Proving Temple's hypothesis for ¹Σ⁺, ³Σ⁺ and ³Π in two electrons on three charges 3/2 (line with spacings R and 2R, R = 1 bohr)

Two electrons move in the continuum around fixed point charges: X(1), X(2) and X(3) lie on a line in that order, with spacings R and 2R, where R = 1. In atomic units Ĥ = h₁ + h₂ + 1/r₁₂, with h = −∇²/2 − (3/2)/r_X(1) − (3/2)/r_X(2) − (3/2)/r_X(3). Energies omit the Coulomb energy among the centres, (9/4)/1 + (9/4)/2 + (9/4)/3 = 4.125. The point group is C∞v, of whose rotations about the z axis only multiples of 45° are used to sort the states. In each of the sectors ¹Σ⁺ (totally symmetric), ³Σ⁺ and ³Π (transforming like x), the levels are E₀ ≤ E₁ ≤ …, with each multiplet counted once. How much repulsion must a bound on E₁ keep for Temple's inequality to bound E₀?

Bounds are rounded outwards (lower ones and ρ down, upper ones up). Gaps and widths come from the printed numbers, and the gaps are rounded up.

For a normalized ψ of K symmetrized correlated Gaussians, λ = ⟨Ĥ⟩ is an upper bound and r = (Ĥ − λ)ψ is the residual. If λ < ρ ≤ E₁, then (Ĥ − E₀)(Ĥ − ρ) ≥ 0, which gives Temple's E₀ ≥ λ − ‖r‖²/(ρ − λ). Even with half its kinetic energy, h is certified to stay above −5. So with T the electrons' kinetic energy and any s > 0, Ĥ + c ≥ (T + s)/2 for c = 10 + s/2. Dividing the product by Ĥ + c discounts the residual's short wavelengths, and gives the weighted bound E₀ ≥ λ − μ(ρ + c)/(ρ − λ) for a certified μ ≥ 2⟨r|(T + s)⁻¹|r⟩. Both norms are rounded up far enough to cover the rounding of λ.

The states of h below −0.485 are counted by the eigenvalues above 1 of its Birman–Schwinger kernel. Expanding that in 1518 Sturmians, with a bound on the rest, shows that eigenvalue number 31 is at most 0.986, so there are only 30: 10×σ + 6×π + 3×δ + φ. Gaussian orbitals |i⟩ approximate those, and 5×σ + 3×π + δ more, marked °, allow for correlation. Bounds on their residuals prove h ≥ Σ eᵢ|i⟩⟨i| − 0.485(1 − P), where P projects on all 43. These are the main ones used below, with their radius about the centre of charge, their mean inverse distance from each kind of centre (which shows where they sit) and their e:

orbital | √⟨r²⟩ | ⟨1/r_X(1)⟩ | ⟨1/r_X(2)⟩ | ⟨1/r_X(3)⟩ | e
1σ | 1.15 | 1.37 | 1.57 | 0.44 | −3.446
2σ | 1.72 | 0.61 | 0.64 | 1.30 | −2.435
3σ | 1.85 | 0.97 | 0.97 | 0.75 | −1.845
1π | 1.94 | 0.60 | 0.68 | 0.43 | −1.594
4σ | 2.6 | 0.52 | 0.55 | 0.41 | −1.289
2π | 2.7 | 0.43 | 0.44 | 0.48 | −1.103
5σ | 3.5 | 0.34 | 0.36 | 0.45 | −1.020
6σ | 4.1 | 0.39 | 0.41 | 0.32 | −0.839
3π | 4.0 | 0.33 | 0.36 | 0.27 | −0.830
4π | 4.0 | 0.31 | 0.30 | 0.32 | −0.675
5π | 5.3 | 0.25 | 0.25 | 0.26 | −0.614
9σ | 6.1 | 0.21 | 0.22 | 0.25 | −0.579
10σ | 6.9 | 0.23 | 0.24 | 0.19 | −0.502
7π° | 2.7 | 0.69 | 0.58 | 0.60 | −0.270
8π° | 3.4 | 0.54 | 0.54 | 0.59 | −0.230
13σ° | 3.4 | 0.62 | 0.58 | 0.87 | −0.137
14σ° | 3.1 | 1.18 | 1.62 | 0.42 | 0.035

Without repulsion a configuration has its bare energy, the sum of its e. A state with an electron outside P is only known to lie above −3.446 − 0.485 = −3.931, a ceiling on every bound from these orbitals. Bazley's projection restores part of the repulsion: by Cauchy–Schwarz, 1/r₁₂ is at least the operator that is (Q r₁₂ Q)⁻¹ on a set Q of configurations and 0 elsewhere, so that replacement lowers every level. A bound is set either by an eigenvalue of the matrix inside Q or by something left outside. Q starts from the lowest two configurations. Each later step adds the lowest one outside if that holds the bound down, and otherwise the one that gains most at that step. The first few give a certificate: with their bare energies D on a diagonal and a rounded matrix M ≥ Q r₁₂ Q, completing squares in D + M⁻¹ − x leaves as many negative ones as there are eigenvalues below x. That is done with the exact M⁻¹ and shown rounded, without terms under 0.0005, and rounding M and x can leave it a little below the table's row for the same configurations. The conclusions use each table's last row, and not these short certificates. Each table also shows how far below λ the two bounds on E₀ fall with that ρ, rounded up.

¹Σ⁺ has 15·16/2 (σ⊗σ) + 9·10/2 (π⊗π) + 4·5/2 (δ⊗δ) + 1·2/2 (φ⊗φ) = 176 configurations. With K = 256 (26 s), λ = −5.8864078, ‖r‖² = 0.0600, s = 2, c = 11 and μ = 5.01×10⁻⁶.

added to Q | its bare energy | ρ set by | ρ | ρ − λ | Temple gap | weighted gap
nothing |  | 1σ 2σ | −5.881 | 0.0054078 | 11.1 | 0.0047425
(1σ)² | −3.446 − 3.446 = −6.892 | 1σ 2σ | −5.881 | 0.0054078 | 11.1 | 0.0047425
1σ 2σ | −3.446 − 2.435 = −5.881 | Q's matrix | −5.376 | 0.5104078 | 0.118 | 0.0000553
1σ 5σ | −3.446 − 1.020 = −4.466 | Q's matrix | −5.369 | 0.5174078 | 0.116 | 0.0000546
(2σ)² | −2.435 − 2.435 = −4.870 | Q's matrix | −5.363 | 0.5234078 | 0.115 | 0.0000540
1σ 13σ° | −3.446 − 0.137 = −3.583 | Q's matrix | −5.359 | 0.5274078 | 0.114 | 0.0000536
1σ 9σ | −3.446 − 0.579 = −4.025 | Q's matrix | −5.355 | 0.5314078 | 0.113 | 0.0000533
all 176 |  | Q's matrix | −5.322 | 0.5644078 | 0.107 | 0.0000505

Dropping the repulsion already gives ρ > λ. For the first three, with x = −5.37:

rows of M | rows of M⁻¹, to four decimals | diagonal of D + M⁻¹ − x
1.189  −0.200  −0.073 | 0.8573  0.0876  0.0255 | −0.6647
−0.200  2.056  −0.336 | 0.0876  0.5028  0.0486 | −0.0082
−0.073  −0.336  3.608 | 0.0255  0.0486  0.2822 | 1.1862

The quadratic form is about 1.186(v₃ + 0.021v₁ + 0.041v₂)² − 0.665(v₁ − 0.130v₂)² + 0.0011v₂². Outside Q nothing is below 1σ 3σ at −5.291, so E₁ ≥ −5.37, against the table's −5.369.

³Σ⁺ has 15·14/2 (σ⊗σ) + 9·8/2 (π⊗π) + 4·3/2 (δ⊗δ) = 147 configurations. With K = 256 (25 s), λ = −5.4091000, ‖r‖² = 0.0517, s = 2, c = 11 and μ = 4.77×10⁻⁶.

added to Q | its bare energy | ρ set by | ρ | ρ − λ | Temple gap | weighted gap
nothing |  | 1σ 3σ | −5.291 | 0.1181000 | 0.438 | 0.0002306
1σ 2σ | −3.446 − 2.435 = −5.881 | 1σ 3σ | −5.291 | 0.1181000 | 0.438 | 0.0002306
1σ 3σ | −3.446 − 1.845 = −5.291 | Q's matrix | −4.764 | 0.6451000 | 0.0802 | 0.0000462
1σ 6σ | −3.446 − 0.839 = −4.285 | Q's matrix | −4.756 | 0.6531000 | 0.0792 | 0.0000457
1σ 14σ° | −3.446 + 0.035 = −3.411 | Q's matrix | −4.750 | 0.6591000 | 0.0785 | 0.0000453
1σ 10σ | −3.446 − 0.502 = −3.948 | Q's matrix | −4.745 | 0.6641000 | 0.0779 | 0.0000450
3σ 4σ | −1.845 − 1.289 = −3.134 | Q's matrix | −4.742 | 0.6671000 | 0.0775 | 0.0000448
all 147 |  | Q's matrix | −4.711 | 0.6981000 | 0.0741 | 0.0000430

Dropping the repulsion already gives ρ > λ. For the first three, with x = −4.756:

rows of M | rows of M⁻¹, to four decimals | diagonal of D + M⁻¹ − x
2.336  −0.372  0.026 | 0.4414  0.0838  0.0062 | −0.6836
−0.372  1.991  −0.423 | 0.0838  0.5301  0.0574 | −0.0049
0.026  −0.423  3.867 | 0.0062  0.0574  0.2648 | 0.7358

The quadratic form is about 0.736(v₃ + 0.008v₁ + 0.078v₂)² − 0.684(v₁ − 0.122v₂)² + 0.0008v₂². Outside Q nothing is below 1σ 4σ at −4.735, so E₁ ≥ −4.756.

³Π has 15·9 (σ⊗π) + 9·4 (π⊗δ) + 4·1 (δ⊗φ) = 175 configurations. With K = 256 (39 s), λ = −4.515376, ‖r‖² = 0.0603, s = 2, c = 11 and μ = 2.09×10⁻⁵. This ψ also reaches ³Φ, which Bazley's bound puts above −3.931.

added to Q | its bare energy | ρ set by | ρ | ρ − λ | Temple gap | weighted gap
nothing |  | 1σ 2π | −4.549 | −0.033624 | no bound | no bound
1σ 1π | −3.446 − 1.594 = −5.040 | 1σ 2π | −4.549 | −0.033624 | no bound | no bound
1σ 2π | −3.446 − 1.103 = −4.549 | 1σ 3π | −4.276 | 0.239376 | 0.252 | 0.000588
1σ 3π | −3.446 − 0.830 = −4.276 | Q's matrix | −4.189 | 0.326376 | 0.185 | 0.000437
1σ 5π | −3.446 − 0.614 = −4.060 | Q's matrix | −4.184 | 0.331376 | 0.182 | 0.000430
1σ 8π° | −3.446 − 0.230 = −3.676 | Q's matrix | −4.179 | 0.336376 | 0.180 | 0.000424
1σ 7π° | −3.446 − 0.270 = −3.716 | Q's matrix | −4.178 | 0.337376 | 0.179 | 0.000423
all 175 |  | Q's matrix | −4.166 | 0.349376 | 0.173 | 0.000409

In this order it takes two configurations to lift ρ above λ. For the first three, with x = −4.191:

rows of M | rows of M⁻¹, to four decimals | diagonal of D + M⁻¹ − x
2.11  −0.27  −0.47 | 0.4924  0.0424  0.0584 | −0.3566
−0.27  2.86  0.20 | 0.0424  0.3546  −0.0133 | −0.0034
−0.47  0.20  3.82 | 0.0584  −0.0133  0.2697 | 0.1847

The quadratic form is about −0.357(v₁ − 0.119v₂ − 0.164v₃)² + 0.194(v₃ − 0.033v₂)² + 0.0014v₂². Outside Q nothing is below 1σ 4π at −4.121, so E₁ ≥ −4.191, against the table's −4.189.

Below, E₀ is enclosed by λ and the smallest gap. Separate Ritz calculations bound E₁ from above. The width of E₀'s enclosure is given relative to the ionization energy (the ion's ground energy, from a separate trial function, less this level's upper bound: −3.442 + 5.886 = 2.444 for ¹Σ⁺, −3.442 + 5.409 = 1.967 for ³Σ⁺, −3.442 + 4.515 = 1.073 for ³Π).

sector | leading configurations of E₀ → E₁ (uncertified) | E₀ | width | E₁ | E₁ − E₀
¹Σ⁺ | (1σ)² (92%) → 1σ 2σ (87%) | [−5.8864583, −5.8864078] | 0.0021% | [−5.322, −5.298] | [0.564, 0.589]
³Σ⁺ | 1σ 2σ (97%) → 1σ 3σ (95%) | [−5.4091430, −5.4091000] | 0.0022% | [−4.711, −4.693] | [0.698, 0.717]
³Π | 1σ 1π (94%) → 1σ 2π (90%) | [−4.515785, −4.515376] | 0.038% | [−4.166, −4.153] | [0.349, 0.363]

The second Ritz value of ψ's Gaussians, −4.689 in ³Σ⁺ and −4.150 in ³Π, is above E₁ and would be a false ρ. The lowest triplet is ³Σ⁺, as the same methods give ³Π ≥ −4.515785, ³Δ ≥ −4.031 and at least −3.931 in every other sector.